The C13–C14 π bond order in the anthracene radical anion from density matrices under an energy cap

The anthracene radical anion, C₁₄H₁₀⁻, has the SMILES c1ccc2cc3ccccc3cc2c1 when neutral, whose order numbers its heavy atoms. It is held planar, with these (y, z) in Å and their images under y → −y and z → −z: C1 (0.70, −3.70), C3 (−1.40, −2.49), C4 (−0.73, −1.24), C5 (−1.40, 0). Hydrogens lie on the outer bisectors, with C–H = 1.09 Å. Ĥ is the Coulomb Hamiltonian of 7 of its 15 valence π electrons (88 electrons in all are frozen) in 8 orbitals: π₅² π₆² π₇² π₈¹ of Hartree–Fock (ROHF) in 6-31G, and the lowest 4 of the 6 virtual π combinations closest to the STO-3G space. Its rounded integrals define a finite-basis problem, not the continuum one. Energies are in mEh, with totals counted from E(ROHF) = −535.767 Eh. The spin-averaged Fock levels are π₅ −186, π₆ −160, π₇ −92 (20% each on C12 and C5), π₈ 117 (21% each on C12 and C5), π₉ 362, π₁₀ 379, π₁₁ 467 and π₁₂ 472 (14% each on C12 and C5). Percentages are uncertified weights of orbitals on atoms and, below, of vectors in excitations i → a of the ROHF determinant (only the largest are listed).

ψ is the lowest of 588 ²B₃u states (in D₂h), and A is the C13–C14 π bond order, ½(u†v + v†u) summed over spin, for their atomic p_x orbitals u and v, averaged over its D₂h images. Operators are projected on these states. Atomic orbitals are the valence STO-3G functions, projected on all valence π orbitals, inactive ones included, and Löwdin-orthogonalized. Enclose ⟨A⟩ in ψ by semidefinite programs over the 316 elements of the spin-averaged one- and two-electron density matrices, given the electron number N, the spin S and an upper bound U on the energy. Only the mean of S² is imposed, which is weaker than working in the state of largest S_z. Bounds are rounded outwards. Widths are taken from the printed bounds; other table entries, intermediate steps and diagnostics use unrounded values.

The one-electron matrix of A has the rounded eigenvalues −0.124, −0.09, −0.048, −0.036, 0.036, 0.038, 0.053, 0.125, and the frozen electrons add 0.404. Filling the unrounded ones from either end with 4 up spins and 3 down spins gives A₋ = −0.16 ≤ A ≤ A₊ = 0.88. Shell by shell, ROHF gives 0.40387 (frozen electrons) + 2×0.07799 (π₅) + 2×0.02084 (π₆) − 2×0.03114 (π₇) + 0.03102 (π₈) ≈ 0.5703. Every state has ⟨O†O⟩ ≥ 0 for O ~ aa (D), a†a† (Q) and a†a (G), and ⟨O†O + OO†⟩ ≥ 0 for aaa (T1) and a†aa (T2). For O ~ a†a that keep its spin and spatial symmetry, the eigenstate ψ also obeys 4 Brillouin equations ⟨[Ĥ, O]⟩ = 0 (B) and, being the lowest, stability, ⟨[O†, [Ĥ, O]]⟩ ≥ 0 (St). So ⟨A⟩ lies between the extremes of A over all density matrices that pass these tests and have ⟨Ĥ⟩ ≤ U; no gap is needed. With U = −41.96, from full CI, verified dual solutions give these intervals, whose widths are in units of 0.00403, the distance from ROHF's 0.57026 to the uncertified true 0.56623:
conditions | largest block | seconds | energy ≥ | ⟨A⟩ | width
D and occupations ≤ 2 | 12 | 0.47 | −954 | [−0.10, 0.88] | 240
DQ | 12 | 0.46 | −283 | [0.20, 0.72] | 130
DQG | 16 | 0.91 | −62 | [0.48, 0.63] | 37
DQG + B | 16 | 0.93 | −62 | [0.530, 0.589] | 15
DQG + T1 + T2 | 128 | 22 | −46.8 | [0.528, 0.600] | 18
DQG + T1 + T2 + B | 128 | 22 | −46.8 | [0.553, 0.576] | 5.7

B removes 61% of the DQG width. It cannot raise the energy bound, since the relaxed set is closed under orbital rotations. T1 and T2 take the distance from that bound to U from 20.04 to 4.84, for which a square-root law predicts a width of 0.15×√(4.84/20.04) ≈ 0.074; it is 0.072. Keeping occupations between 0 and 2, DQG + B gives [0.504, 0.603] without D, [0.524, 0.600] without Q and [0.22, 0.68] without G.

On states of this N and S, with the squares O†O sorted by O's spin, the DQG certificates read, with rounded multipliers, A − 0.48 ⪰ 0.00212(U − Ĥ) + squares, whose mean in ψ includes 46% from singlet G, 17% from triplet G and 16% from singlet D; and 0.63 − A ⪰ 0.00160(U − Ĥ) + squares, whose mean in ψ includes 38% from singlet G, 19% from singlet D and 18% from triplet G. DQG's extreme one-electron density matrices (uncertified) differ most in:
element | of A | at the minimum | in ψ | at the maximum
π₆–π₁₀ | 0.068 | −0.233 | −7×10⁻⁵ | 0.213
π₅–π₉ | 0.077 | −0.196 | 0.013 | 0.237
π₇–π₁₁ | 0.019 | −0.064 | −0.017 | 0.042
π₈–π₁₂ | 0.028 | −0.062 | −0.006 | 0.029
The minimum has |⟨[Ĥ, O]⟩| = 150 for the rotation of π₅ into π₉, and a violated doublet T2 condition, led by a†(π₁₂) a(π₁₀) a(π₅). The maximum has |⟨[Ĥ, O]⟩| = 160 for the rotation of π₅ into π₉, and a violated doublet T2 condition, led by a†(π₈) a(π₇) a(π₁₁).

Looser caps give these intervals, beside the extremes over genuine states under the same cap:
cap U | all ²B₃u states (uncertified) | DQG | DQG + B | DQG + B + St
none | – | [−0.16, 0.88] | [−0.04, 0.78] | [0.10, 0.73]
0 (ROHF) | [0.45, 0.66] | [0.41, 0.68] | [0.49, 0.62] | [0.49, 0.62]
−40.2 (CISD) | [0.544, 0.587] | [0.48, 0.64] | [0.528, 0.590] | [0.528, 0.590]
−41.96 (full CI) | [0.5647, 0.5677] | [0.48, 0.63] | [0.530, 0.589] | [0.530, 0.589]

Under the ROHF cap, DQG + B gives a narrower interval than perfect knowledge of which density matrices belong to states would. With no cap, B and St leave 61% of DQG's interval, and B alone 79%. Every interval contains the ROHF value, 0.5703, so the direction of the correlation shift is not decided.